Two-electron density-matrix bounds for triplet SiN⁺, (8e, 8o)

The bond length is set to 1.68 Å. H is the Coulomb Hamiltonian of 8 electrons in the 8 natural orbitals of a ³B₁ CASSCF/def2-SVP solution, with 6 inner orbitals (4 a₁, 1 b₁, 1 b₂) kept full. This finite model is defined by its integrals in double precision, and its lower bounds say nothing about the continuum.

Orbitals (C2v labels; main atomic weights):
1 (a₁): σ; N 2s 66%, Si 3s 15%
2 (a₁): nonbonding σ; Si 3s 66%, N 2s 13%
3 (b₂): π; N 2p 75%, Si 3p 24%
4 (a₁): mixed σ; N 2p 66%, Si 3p 15%
5 (b₁): π; N 2p 85%, Si 3p 14%
6 (b₂): π*; Si 3p 67%, N 2p 25%
7 (b₁): π*; Si 3p 82%, N 2p 14%
8 (a₁): σ*; Si 3p 56%, N 2p 15%

The determinant Φ with occupations |22211000⟩ and unpaired spins up lies at −342.7850 hartree. E is H's lowest triplet eigenvalue, in millihartree (mEh) from there, and −E will be called the correlation energy. How closely does each positivity condition bound E, and what does it forbid?

Energy bounds are rounded outwards (lower ones down, upper ones up). The gaps and percentages that follow come from the printed numbers, and are rounded down where marked ≥.

⟨H⟩ is linear in the one- and two-electron density matrices (the moments), so its minimum under conditions that every state obeys is a lower bound, here certified in interval arithmetic. The minimizing moments are called the optimum. With annihilators a, occupations n = a†a and their total N, ⟨B†B⟩ ≥ 0 for any linear combination B of monomials aa (D), a†a† (Q) or a†a (G). For aaa (T1) or a†aa (T2), the three-electron terms cancel in ⟨B†B + BB†⟩ ≥ 0. With S_z = S = 1, the sum rules are ⟨X(N↑ − 5)⟩ = ⟨X(N↓ − 3)⟩ = ⟨XS₊⟩ = 0 for X = 1 or a†a. They fix 10 ↑↑, 15 ↑↓ and 3 ↓↓ electron pairs, and 3, 15 and 10 hole pairs. The 876 distinct moments fill blocks of these sizes.
operators | A₁ | A₂ | B₁ | B₂
D, Q, ΔS_z = 0 | 24 | 8 | 16 | 16
D, Q, ΔS_z = ±1 | 8 | 4 | 8 | 8
G, ΔS_z = 0 | 48 | 16 | 32 | 32
G, ΔS_z = ±1 | 24 | 8 | 16 | 16
T1, ΔS_z = ±1/2 | 64 | 48 | 56 | 56
T1, ΔS_z = ±3/2 | 12 | 16 | 14 | 14
T2, ΔS_z = ±1/2 | 224 | 144 | 184 | 184
T2, ΔS_z = ±3/2 | 64 | 48 | 56 | 56

H couples Φ by V = 138 mEh to a function with occupations |22011200⟩ that lies Δ = 739 above it, so those two alone reach about Δ/2 − √(V² + Δ²/4) = −25. Full CI (592 ³B₁ functions) gives a state Ψ with the leading weights |22211000⟩ 0.896, |22011200⟩ 0.019, |21220010⟩ 0.012, |21121100⟩ 0.012, |22111100⟩ 0.011, |20211020⟩ 0.0085 and occupations 1.984, 1.936, 1.915, 1.018, 0.981, 0.090, 0.053, 0.025. Another triplet lies only about 7.1 mEh higher, so an optimum may resemble a mixture of states more than Ψ. Ψ proves E ≤ −108.284 and is numerically exact, so a lower bound's gap to that is its own slack. Among cheaper upper bounds, CISD (91 functions) gives −98.3, CISDT (288 functions) gives −104.5 and CISDTQ (502 functions) gives −108.08, with excitations counted by orbital occupations.

In the ladder, Pauli caps each spin orbital at one electron. An eigenvalue is the least value of a condition's mean square over B with coefficients of norm 1, and the last column has those below −10⁻⁵ of the next two conditions, at each optimum.
conditions | E ≥ | gap | gap over −E | seconds | eigenvalues
D | −4085 | 3976.716 | 3672% | 0.4 | Q −2.8, G −12
D+Pauli | −3025 | 2916.716 | 2694% | 0.4 | Q −0.99, G −4.1
DQ | −1217 | 1108.716 | 1024% | 0.5 | G −2.2, T1 −0.38
DG | −155.9 | 47.616 | 44% | 0.6 | Q −0.058, T1 −0.058
DQG | −137.7 | 29.416 | 27% | 0.7 | T1 −0.022, T2 −0.027
DQG+T1 | −123.53 | 15.246 | 14% | 1.4 | T2 −0.0071
DQG+T2 | −109.789 | 1.505 | 1.4% | 9.2 | T1 −0.00035
DQG+T1+T2 | −109.785 | 1.501 | 1.4% | 10 | –

D alone lets orbital 2 [nonbonding σ] hold 3.55 electrons, and Pauli closes 27% of the D gap.

The D+Pauli optimum violates Q, for example on orbitals 2 [nonbonding σ] and 4 [mixed σ]. For B = a†₂↑a†₄↑, B†B = (1−n₂↑)(1−n₄↑) = 1 − n₂↑ − n₄↑ + n₂↑n₄↑ has the rounded mean 0.000 in Ψ, but −0.518 in that optimum. In all, Q closes 62% of the D+Pauli gap. Imposing this inequality alone gives E ≥ −3020, or 0.3% of the gain from Q. All of Q on these 2 orbitals gives E ≥ −2944, or 4.5% of that gain.

The DQ optimum violates G, for example on orbitals 3 [π] and 6 [π*]. Take B₁ = a†₆↑a₃↓ and B₂ = a†₃↑a₆↓.
rounded mean of | Ψ | DQ
B₁†B₁ = n₃↓(1−n₆↑) = n₃↓ − n₃↓n₆↑ | 0.935 | −0.403
B₂†B₂ = (1−n₃↑)n₆↓ = n₆↓ − n₃↑n₆↓ | 0.022 | −0.404
B₁†B₂ = a†₃↓a₆↑a†₃↑a₆↓ = −a†₃↑a†₃↓a₆↓a₆↑ | 0.137 | 0.986
The last column's −0.404 for B₂ is already impossible, and the cross term makes it worse. For B = B₁ − B₂, ⟨B†B⟩ = −0.403 − 0.404 − 2×0.986 = −2.779, against 0.683 in Ψ. In all, G closes 97% of the DQ gap. Imposing this 2×2 block alone gives E ≥ −1187, or 2.8% of the gain from G. All of G on these 2 orbitals gives E ≥ −1166, or 4.7% of that gain.

The DG optimum violates Q, for example on orbitals 3 [π] and 6 [π*]. For B = a†₃↑a†₆↑, B†B = (1−n₃↑)(1−n₆↑) = 1 − n₃↑ − n₆↑ + n₃↑n₆↑ has the mean 0.001 in Ψ, but −0.005 in that optimum. In all, Q closes 38% of the DG gap. Imposing this inequality alone gains next to nothing. All of Q on these 2 orbitals gains next to nothing.

The DQG optimum violates T1, for example on orbitals 5 [π] and 7 [π*]. For B = a₇↑a₅↓a₅↑ (braces are anticommutators), {B†, B} = n₅↑n₅↓n₇↑ + (1−n₅↑)(1−n₅↓)(1−n₇↑) = 1 − n₅↑ − n₅↓ − n₇↑ + n₅↑n₅↓ + n₅↑n₇↑ + n₅↓n₇↑ has the mean 0.006 in Ψ, but −0.012 in that optimum. In all, T1 closes 48% of the DQG gap. Imposing this inequality alone gains next to nothing. All of T1 on these 2 orbitals gives E ≥ −137.5, or 1.4% of the gain from T1.

The DQG optimum violates T2, for example on orbitals 2 [nonbonding σ], 3 [π], 4 [mixed σ] and 6, 7 [π*]. Take B₁ = a†₆↑a₇↑a₄↓ and B₂ = a†₃↑a₇↑a₂↓.
rounded mean of | Ψ | DQG
{B₁†, B₁} = n₄↓(1−n₆↑)n₇↑ + (1−n₄↓)n₆↑(1−n₇↑) = n₆↑ − n₄↓n₆↑ + n₄↓n₇↑ − n₆↑n₇↑ | 0.043 | 0.053
{B₂†, B₂} = n₂↓(1−n₃↑)n₇↑ + (1−n₂↓)n₃↑(1−n₇↑) | 0.014 | 0.003
{B₁†, B₂} = [n₇↑ + (1−n₇↑)]a†₃↑a†₄↓a₆↑a₂↓ = a†₃↑a†₄↓a₆↑a₂↓ | −0.015 | −0.024
In the last column the cross term's size exceeds the Cauchy–Schwarz limit √(0.053×0.003) = 0.013. For B = B₁ + 2B₂, ⟨B†B + BB†⟩ = 0.053 + 4×0.003 − 4×0.024 = −0.031, against 0.039 in Ψ. In all, T2 closes 95% of the DQG gap. Imposing this 2×2 block alone gains next to nothing. All of T2 on these 5 orbitals gives E ≥ −136.5, or 4.3% of the gain from T2.

The DQG+T1 optimum violates T2, for example on orbitals 3, 5 [π] and 6, 7 [π*]. Take B₁ = a†₃↓a₇↑a₆↑, B₂ = a†₃↓a₆↑a₅↑ and B₃ = a†₆↓a₇↑a₆↑.
rounded mean of | Ψ | DQG+T1
{B₁†, B₁} = (1−n₃↓)n₆↑n₇↑ + n₃↓(1−n₆↑)(1−n₇↑) = n₃↓ − n₃↓n₆↑ − n₃↓n₇↑ + n₆↑n₇↑ | 0.9074 | 0.6331
{B₂†, B₂} = (1−n₃↓)n₅↑n₆↑ + n₃↓(1−n₅↑)(1−n₆↑) | 0.0393 | 0.0482
{B₃†, B₃} = n₆↑(1−n₆↓)n₇↑ + (1−n₆↑)n₆↓(1−n₇↑) | 0.0139 | 0.0047
{B₁†, B₂} = −[(1−n₃↓)n₆↑ − n₃↓(1−n₆↑)]a†₇↑a₅↑ = (n₃↓ − n₆↑)a†₇↑a₅↑ | 0.0086 | 0.0036
{B₁†, B₃} = −[n₆↑n₇↑ − (1−n₆↑)(1−n₇↑)]a†₆↓a₃↓ = (1 − n₆↑ − n₇↑)a†₆↓a₃↓ | 0.0550 | 0.0486
{B₂†, B₃} = −[n₆↑ + (1−n₆↑)]a†₅↑a†₆↓a₇↑a₃↓ = −a†₅↑a†₆↓a₇↑a₃↓ | 0.0155 | 0.0124
For B = B₁ + 2B₂ − 10B₃, the last column gives ⟨B†B + BB†⟩ = 0.6331 + 4×0.0482 + 100×0.0047 + 4×0.0036 − 20×0.0486 − 40×0.0124 = −0.1577, against 0.7690 in Ψ. In all, T2 closes 90% of the DQG+T1 gap. Imposing this 3×3 block alone gives E ≥ −123.51, or 0.1% of the gain from T2. All of T2 on these 4 orbitals gives E ≥ −122.99, or 3.9% of that gain.

The optima's moments, here and above, are uncertified. In this selection, n with no arrow counts both spins, and S is an orbital's spin.
rounded mean of | Ψ | DQG+T1+T2 | DQG+T1 | DQG | DQ
n₁ | 1.984 | 1.983 | 1.977 | 1.970 | 1.058
n₂ | 1.936 | 1.930 | 1.905 | 1.897 | 1.011
n₃ | 1.915 | 1.876 | 1.624 | 1.570 | 1.014
n₄ | 1.018 | 1.024 | 1.059 | 1.062 | 0.997
n₅ | 0.981 | 1.009 | 1.213 | 1.253 | 1.009
n₆ | 0.090 | 0.093 | 0.093 | 0.099 | 0.985
n₇ | 0.053 | 0.060 | 0.096 | 0.111 | 0.990
n₈ | 0.025 | 0.026 | 0.032 | 0.037 | 0.936
a†₆↑a†₆↓a₃↓a₃↑ | −0.137 | −0.134 | −0.108 | −0.111 | −0.986
a†₇↑a†₇↓a₂↓a₂↑ | −0.092 | −0.093 | −0.096 | −0.114 | −0.212
a†₆↑a†₆↓a₂↓a₂↑ | −0.046 | −0.048 | −0.064 | −0.080 | −0.269
S₄·S₅ | 0.234 | 0.225 | 0.161 | 0.146 | 0.064
S₃·S₆ | −0.015 | −0.013 | −0.010 | −0.006 | 0.666

So −109.785 ≤ E ≤ −108.284. CISD provably holds at least 98.3/137.7 ≥ 71.3% of the correlation energy by DQG, and 98.3/109.785 ≥ 89.5% by DQG+T1+T2.